A donor in a prolate valley and a magnetic field

The masses along x, y and z are 1, 1 and 20. In effective atomic units H = ½(p_x + A_x)² + ½(p_y + A_y)² + 0.025p_z² − 1/r, with A = 0.1(−y, x, 0) for a field B = 0.2. Enclose E, the lowest level with L_z = m = 0 and even parity under z → −z, in the 3D continuum.

Bounds are rounded outwards (lower ones down, upper ones up). Gaps and percentages come from the printed numbers.

Without the attraction the spectrum starts at E₀ = 0.1, the lowest Landau level.

Lowering every inverse mass to 0.05 and dropping the harmonic term leaves a Coulomb level with n = 1, so E ≥ −1/(2·0.05·1²) ≥ −10.000. The kinetic energy contains 0.025(p_x² + p_y² + p_z²) and 0.475(p_x² + p_y²). Each can take part of the charge, as a Coulomb problem in 3 and 2 dimensions with n ≥ 1 and 1/2. Shares in the ratio 0.05 : 0.2375 give E ≥ −1/0.575 ≥ −1.740. From above, the trial function e^(−λr) with nℓ = 1s has ⟨H⟩ = (41/120)λ² − λ + 0.01/λ², and λ = 1.5 gives E ≤ −0.726.

To prove E ≥ ε, show that H − ε has no negative eigenvalue. For a share t of the kinetic energy, write H − ε = [t(p² + λ²)/2 − 1/r] + W. The bracket is diagonal in the Sturmians, which are Coulomb functions with the common exponent λ and ⟨1/r⟩ = 1. Its entries are tλn − 1, with n = radial nodes + ℓ + 1, so only the first few are negative. W is a sum of squares ‖Xψ‖². Projecting each Xψ on a few Sturmians can only lower it, and leaves a finite matrix (Bazley–Fox).

Take t = 0.05, λ = 11 and ε = −2.931, so that W = 0.475|p_x − ip_y − 0.1i(x − iy)|² + 0.00025(x² + y²) + 0.001 in this sector, where |X|² means X†X. Drop the last term, which is positive. Let c₁ to c₈ be ψ's coefficients on (nℓ) = 1s, 2s, 3s, 3d, 4s, 4d, 5s, 5d. The bracket is nonnegative on all others, and on these it gives
  −0.45c₁² + 0.1c₂² + 0.65c₃² + 0.65c₄² + 1.2c₅² + 1.2c₆² + 1.75c₇² + 1.75c₈².
Projected on n ≤ 3, the term in |p_x − ip_y − 0.1i(x − iy)|² adds
  3.126(c₁ + 0.4747c₂ − 0.5781c₃ + 0.8186c₄ − 0.3356c₅ + 0.3348c₆ + 6.177e-4 c₇ − 5.168e-4 c₈)²
  + 3.458(c₂ + 0.006434c₃ − 0.002635c₄ − 0.7141c₅ + 0.7124c₆ + 0.001311c₇ − 0.001097c₈)².
The term in x² + y² adds
  3.757e-7(c₁ − 2.121c₂ + 1.732c₃ − 1.225c₄ − 0.5000c₅ + 0.5000c₆)²
  + 9.391e-7(c₂ − 2.449c₃ + 0.6928c₄ + 2.121c₅ − 1.273c₆ − 0.6325c₇ + 0.5292c₈)².
The sum has the diagonal 2.68, 4.26, 1.69, 2.74, 3.32, 3.31, 1.75, 1.75. Eliminating c₈ down to c₁ gives the pivots 1.75, 1.75, 3.31, 1.97, 2.48, 0.890, 0.989, 0.066. With no negative pivots, E ≥ −2.931.

Now every square is projected on n ≤ N + 1 and ℓ ≤ max ℓ + 1. The upper bound is Rayleigh–Ritz's on n ≤ N, with its own λ, and both are checked in interval arithmetic.
N | max ℓ | functions | λ | t | lower | upper | gap/binding | seconds, given λ
1 | 0 | 1 | 11 | 0.048 | −2.9 | −0.72 | 1.9 | 0.1
2 | 1 | 2 | 10 | 0.049 | −2.8 | −0.72 | 1.8 | 0.09
3 | 2 | 4 | 8 | 0.049 | −1.50 | −0.91 | 0.51 | 0.1
5 | 4 | 9 | 8 | 0.04 | −1.21 | −0.992 | 0.19 | 0.1
7 | 6 | 16 | 6 | 0.049 | −1.099 | −1.024 | 0.065 | 0.1
10 | 9 | 30 | 6 | 0.049 | −1.064 | −1.0383 | 0.022 | 0.1
14 | 13 | 56 | 8 | 0.035 | −1.0503 | −1.0455 | 0.0042 | 0.1
20 | 17 | 108 | 10 | 0.022 | −1.04784 | −1.04699 | 7.4e-4 | 0.1
28 | 21 | 198 | 12 | 0.015 | −1.04735 | −1.047177 | 1.5e-4 | 0.2
40 | 27 | 378 | 15 | 0.01 | −1.047238 | −1.047204 | 3.0e-5 | 0.5
55 | 35 | 684 | 20 | 0.0057 | −1.0472162 | −1.0472076 | 7.5e-6 | 2
The binding energy obeys 1.1472076 ≤ E₀ − E ≤ 1.1472162, and relative gaps use its lower end. The earlier lower bounds fall short of the best upper one by 780% (heaviest mass), 60% (split charge) and 164% (the worked projection).

At N = 28 and ε = −1.04735, W = 0.4925|p_x − ip_y − 0.1i(x − iy)|² + 0.000075(x² + y²) + 0.0175p_z² + 0.06585. Without the term in |p_x − ip_y − 0.1i(x − iy)|², the bound is −22; without x² + y², the bound is −1.04741; without p_z², the bound is −1.26.

Keeping only the lowest angular momenta, at N = 28 and the same λ, with t searched afresh:
max ℓ | its weight in ψ at N = 55 (uncertified) | lower | upper
0 | 0.7355 | −2.7 | −0.72
2 | 0.1991 | −1.42 | −0.92
4 | 0.0482 | −1.129 | −1.002
6 | 0.0125 | −1.067 | −1.031
8 | 0.0034 | −1.0533 | −1.0417

The best Ritz function's moments (uncertified), with the first trial's in brackets, are ⟨1/r⟩ ≈ 2.11 (1.50), ⟨x² + y²⟩ ≈ 0.782 (0.889), ⟨z²⟩ ≈ 0.0407 (0.444), ⟨p_x² + p_y²⟩ ≈ 1.75 (1.50) and ⟨p_z²⟩ ≈ 7.32 (0.750).

Varying B:
B | E₀ | binding at least | at most
0.06 | 0.03 | 1.0807 | 1.0809
0.14 | 0.07 | 1.1192 | 1.1193
0.2 | 0.1 | 1.1472 | 1.1473
0.28 | 0.14 | 1.1834 | 1.1836

The sector's lowest level of H + gp_z² is concave in g, and its slope is the mean ⟨p_z²⟩. So the chords between lower bounds at ±g and E ≤ −1.0472076 enclose that mean.
g | lower at g | lower at −g | mean ≥ | ≤
0.007 | −1.0016601 | −1.1066051 | 6.5 | 8.5
0.0008 | −1.0414442 | −1.0531627 | 7.20 | 7.45
0.00008 | −1.0466314 | −1.0478029 | 7.20 | 7.45